The order of the low levels of He₂H₂⁴⁺ (line with spacings R, 3R/2 and R, R = 1.5 bohr)

Two electrons move in the continuum around fixed nuclei: He(1), He(2), H(1) and H(2) lie on a line in that order, with spacings R, 3R/2 and R, where R = 1.5. In atomic units Ĥ = h₁ + h₂ + 1/r₁₂, with h = −∇²/2 − 2/r_He(1) − 2/r_He(2) − 1/r_H(1) − 1/r_H(2). Energies omit the nuclear repulsion, 1/1.5 + 4/1.5 + 2/2.25 + 2·2/3.75 + 2/5.25 ≈ 5.670. The point group is C∞v, of whose rotations about the z axis only multiples of 45° are used to sort the states. Levels are numbered 1¹Σ⁺, 2¹Σ⁺, … in each sector. How much of their order can be proved?

Bounds are rounded outwards (lower ones down, upper ones up). Gaps come from the printed numbers.

The states of h below −1.06 are counted by the eigenvalues above 1 of its Birman–Schwinger kernel. Expanding that in 1540 Sturmians, with a bound on the rest, shows that eigenvalue number 19 is at most 0.966, so there are only 18: 8×σ + 4×π + δ. Gaussian orbitals |i⟩ approximate those, and 4×σ + 2×π more allow for correlation. Bounds on their residuals prove h ≥ Σ eᵢ|i⟩⟨i| − 1.06(1 − P), where P projects on all 26. These are the main ones used below, with their radius about the centre of charge, their mean inverse distance from each kind of centre (which shows where they sit) and their e:

orbital | √⟨r²⟩ | ⟨1/r_He(1)⟩ | ⟨1/r_He(2)⟩ | ⟨1/r_H(1)⟩ | ⟨1/r_H(2)⟩ | e
1σ | 1.41 | 1.18 | 1.59 | 0.37 | 0.24 | −4.235
2σ | 1.80 | 1.59 | 1.21 | 0.36 | 0.23 | −3.396
3σ | 2.22 | 0.31 | 0.50 | 1.18 | 0.70 | −2.480
1π | 1.99 | 0.60 | 0.70 | 0.36 | 0.24 | −2.106
4σ | 2.7 | 0.36 | 0.55 | 0.55 | 0.75 | −1.843

Without repulsion a configuration has its bare energy, the sum of its e. A state with an electron outside P is only known to lie above −4.235 − 1.06 = −5.295, a ceiling on every bound from these orbitals. Bazley's projection restores part of the repulsion: by Cauchy–Schwarz, 1/r₁₂ is at least the operator that is (Q r₁₂ Q)⁻¹ on a set Q of configurations and 0 elsewhere, so that replacement lowers every level. Here Q holds all 676 products, and the true Ĥ in the same space gives upper bounds (28 s). Each gap is relative to the level's distance below the one-electron ion at −4.234.

level | leading configuration (uncertified) | its bare energy | lower | upper | gap
1¹Σ⁺ | (1σ)² 94% | −4.235 − 4.235 = −8.470 | −7.556 | −7.507 | 1.5%
1³Σ⁺ | 1σ 2σ 99% | −4.235 − 3.396 = −7.631 | −7.022 | −7.009 | 0.47%
2¹Σ⁺ | 1σ 2σ 72% | −4.235 − 3.396 = −7.631 | −6.599 | −6.526 | 3.2%
2³Σ⁺ | 1σ 3σ 96% | −4.235 − 2.480 = −6.715 | −6.362 | −6.356 | 0.28%
3¹Σ⁺ | 1σ 3σ 70% | −4.235 − 2.480 = −6.715 | −6.320 | −6.283 | 1.8%
4¹Σ⁺ | (2σ)² 79% | −3.396 − 3.396 = −6.792 | −5.952 | −5.880 | 4.4%
1³Π | 1σ 1π 95% | −4.235 − 2.106 = −6.341 | −5.798 | −5.783 | 0.97%
1¹Π | 1σ 1π 88% | −4.235 − 2.106 = −6.341 | −5.734 | −5.705 | 2.0%
3³Σ⁺ | 1σ 4σ 90% | −4.235 − 1.843 = −6.078 | −5.714 | −5.705 | 0.61%
5¹Σ⁺ | 1σ 4σ 79% | −4.235 − 1.843 = −6.078 | −5.673 | −5.645 | 2.0%
4³Σ⁺ | 2σ 3σ 93% | −3.396 − 2.480 = −5.876 | −5.542 | −5.535 | 0.54%

The same calculation puts every other level at −5.501 or above, so exactly 5·1 + 1·2 + 4·3 + 1·6 = 25 states lie lower, counting each level's spin and spatial degeneracy. The proved order is 1¹Σ⁺ < 1³Σ⁺ < 2¹Σ⁺ < 2³Σ⁺ < 3¹Σ⁺ < 4¹Σ⁺ < 1³Π < {1¹Π, 3³Σ⁺} < 5¹Σ⁺ < 4³Σ⁺, with overlapping enclosures in braces. Repulsion puts 3¹Σ⁺ below 4¹Σ⁺, although 1σ 3σ starts 0.077 above (2σ)².

Separate Temple–Lehmann bounds with correlated Gaussians narrow 1¹Σ⁺ to [−7.5125087, −7.5124666], 1³Σ⁺ to [−7.0102464, −7.0101711], 2³Σ⁺ to [−6.35782, −6.35695] and 1³Π to [−5.786691, −5.785806].

Where one configuration makes up at least half of both a triplet and a singlet of the same symmetry, the best of these enclosures test Hund's rule. The means are those of the pure configuration in each spin:

configuration | levels | ⟨r₁₂⟩ | ⟨1/r₁₂⟩ | singlet − triplet | lower level
1σ 2σ | 1³Σ⁺, 2¹Σ⁺ | 1.77, 1.08 | 0.638, 1.28 | [0.4111711, 0.4842464] | triplet
1σ 3σ | 2³Σ⁺, 3¹Σ⁺ | 3.06, 3.03 | 0.378, 0.421 | [0.03695, 0.07482] | triplet
1σ 1π | 1³Π, 1¹Π | 1.98, 1.78 | 0.592, 0.727 | [0.051806, 0.081691] | triplet
1σ 4σ | 3³Σ⁺, 5¹Σ⁺ | 3.18, 3.14 | 0.400, 0.478 | [0.032, 0.069] | triplet